A particle on a sawtooth ring of three triangles with two leads

A particle hops with amplitude −1 along the bonds 1–2, 1–3, 1–5, 1–6, 2–3, 3–4, 3–5, 4–5, 5–6, and along semi-infinite chains: one at site 1 and one at site 2. The graph's sites have energies ε, and the chains' sites 0. Is the bottom of the spectrum, E₀, a bound state below the band edge −2?
  (a) ε = (0, 0, 0, 1, 1, −1)
  (b) ε = (1, 2, 1, 1, 1, 1)
  (c) ε = (1, 1, 0, 0, 0, 1)
  (d) ε = (2, 0, 2, 2, 1, 0)

Bounds are rounded outwards (lower ones down, upper ones up). Percentages come from the rounded numbers as printed.

(a) No hopping is positive, so for any positive ψ, H minus the ratios Hψ/ψ is a sum of squares. The least ratio is therefore a lower bound, even if ψ is not normalizable. Let ψ change by a factor x with each step out along a chain, where the ratio is then −x − 1/x. With x = 4/11 and ψ = (24, 15, 20, 9, 17, 18), Hψ on the graph is
  −15 − 20 − 17 − 18 − 96/11 = −866/11, −24 − 20 − 60/11 = −544/11, −24 − 15 − 9 − 17 = −65, 9 − 20 − 17 = −28, 17 − 24 − 20 − 9 − 18 = −54, −18 − 24 − 17 = −59
The least ratio is −544/165 there and −137/44 outside, so E₀ ≥ −544/165 ≥ −3.2970.

For an upper bound, take x = 1/3 and ψ = (8, 5, 7, 3, 6, 6). A chain at site i has the amplitudes ψᵢx, ψᵢx², …, which add ψᵢ²x²/(1 − x²) to the squared norm and −2ψᵢ²x/(1 − x²) to the energy. Over the chains Σψᵢ² = 89, so ⟨H⟩ = [−2(40 + 56 + 48 + 48 + 35 + 21 + 42 + 18 + 36) + 9 + 36 − 36 − 89·(3/4)]/[219 + 89·(1/8)] = −5966/1841 ≤ −3.2406. As that is below −2, the particle binds.

Hence −3.2970 ≤ E₀ ≤ −3.2406, a gap of 4.5% of the trial state's binding energy (3.2406 − 2 = 1.2406). Numerically (uncertified) E₀ ≈ −3.2450, so the lower bound has 92% of the slack.

(b) With x = 6/11 and ψ = (30, 15, 26, 16, 27, 17), Hψ is
  30 − 15 − 26 − 27 − 17 − 180/11 = −785/11, 30 − 30 − 26 − 90/11 = −376/11, 26 − 30 − 15 − 16 − 27 = −62, 16 − 26 − 27 = −37, 27 − 30 − 26 − 16 − 17 = −62, 17 − 30 − 27 = −40
The least ratio is −31/13 there and −157/66 outside, so E₀ ≥ −31/13 ≥ −2.3847.

For an upper bound, take x = 4/7 and ψ = (6, 3, 5, 3, 5, 3). Over the chains Σψᵢ² = 45, so ⟨H⟩ = [−2(18 + 30 + 30 + 18 + 15 + 15 + 25 + 15 + 15) + 36 + 18 + 25 + 9 + 25 + 9 − 45·(56/33)]/[113 + 45·(16/33)] = −3480/1483 ≤ −2.3465. As that is below −2, the particle binds.

Hence −2.3847 ≤ E₀ ≤ −2.3465, a gap of 11% of the trial state's binding energy (2.3465 − 2 = 0.3465). Numerically E₀ ≈ −2.3502, so the lower bound has 90% of the slack.

(c) With x = 2/5 and ψ = (25, 16, 30, 20, 30, 14), Hψ is
  25 − 16 − 30 − 30 − 14 − 10 = −75, 16 − 25 − 30 − 32/5 = −227/5, −25 − 16 − 20 − 30 = −91, −30 − 30 = −60, −25 − 30 − 20 − 14 = −89, 14 − 25 − 30 = −41
The least ratio is −91/30 there and −29/10 outside, so E₀ ≥ −91/30 ≥ −3.0334.

For an upper bound, take x = 2/5 and ψ = (5, 3, 6, 4, 6, 3). Over the chains Σψᵢ² = 34, so ⟨H⟩ = [−2(15 + 30 + 30 + 15 + 18 + 24 + 36 + 24 + 18) + 25 + 9 + 9 − 34·(20/21)]/[131 + 34·(4/21)] = −8597/2887 ≤ −2.9778. As that is below −2, the particle binds.

Hence −3.0334 ≤ E₀ ≤ −2.9778, a gap of 5.7% of the trial state's binding energy (2.9778 − 2 = 0.9778). Numerically E₀ ≈ −2.9799, so the lower bound has 96% of the slack.

(d) With x = 7/12 and ψ = (21, 23, 17, 9, 20, 18), Hψ is
  42 − 23 − 17 − 20 − 18 − 49/4 = −193/4, −21 − 17 − 161/12 = −617/12, 34 − 21 − 23 − 9 − 20 = −39, 18 − 17 − 20 = −19, 20 − 21 − 17 − 9 − 18 = −45, −21 − 20 = −41
The least ratio is −193/84 there and −193/84 outside, so E₀ ≥ −193/84 ≥ −2.2977.

For an upper bound, take x = 3/5 and ψ = (7, 8, 6, 3, 7, 6). Over the chains Σψᵢ² = 113, so ⟨H⟩ = [−2(56 + 42 + 49 + 42 + 48 + 18 + 42 + 21 + 42) + 98 + 72 + 18 + 49 − 113·(15/8)]/[243 + 113·(9/16)] = −34/15 ≤ −2.2666. As that is below −2, the particle binds.

Hence −2.2977 ≤ E₀ ≤ −2.2666, a gap of 12% of the trial state's binding energy (2.2666 − 2 = 0.2666). Numerically E₀ ≈ −2.2691, so the lower bound has 92% of the slack.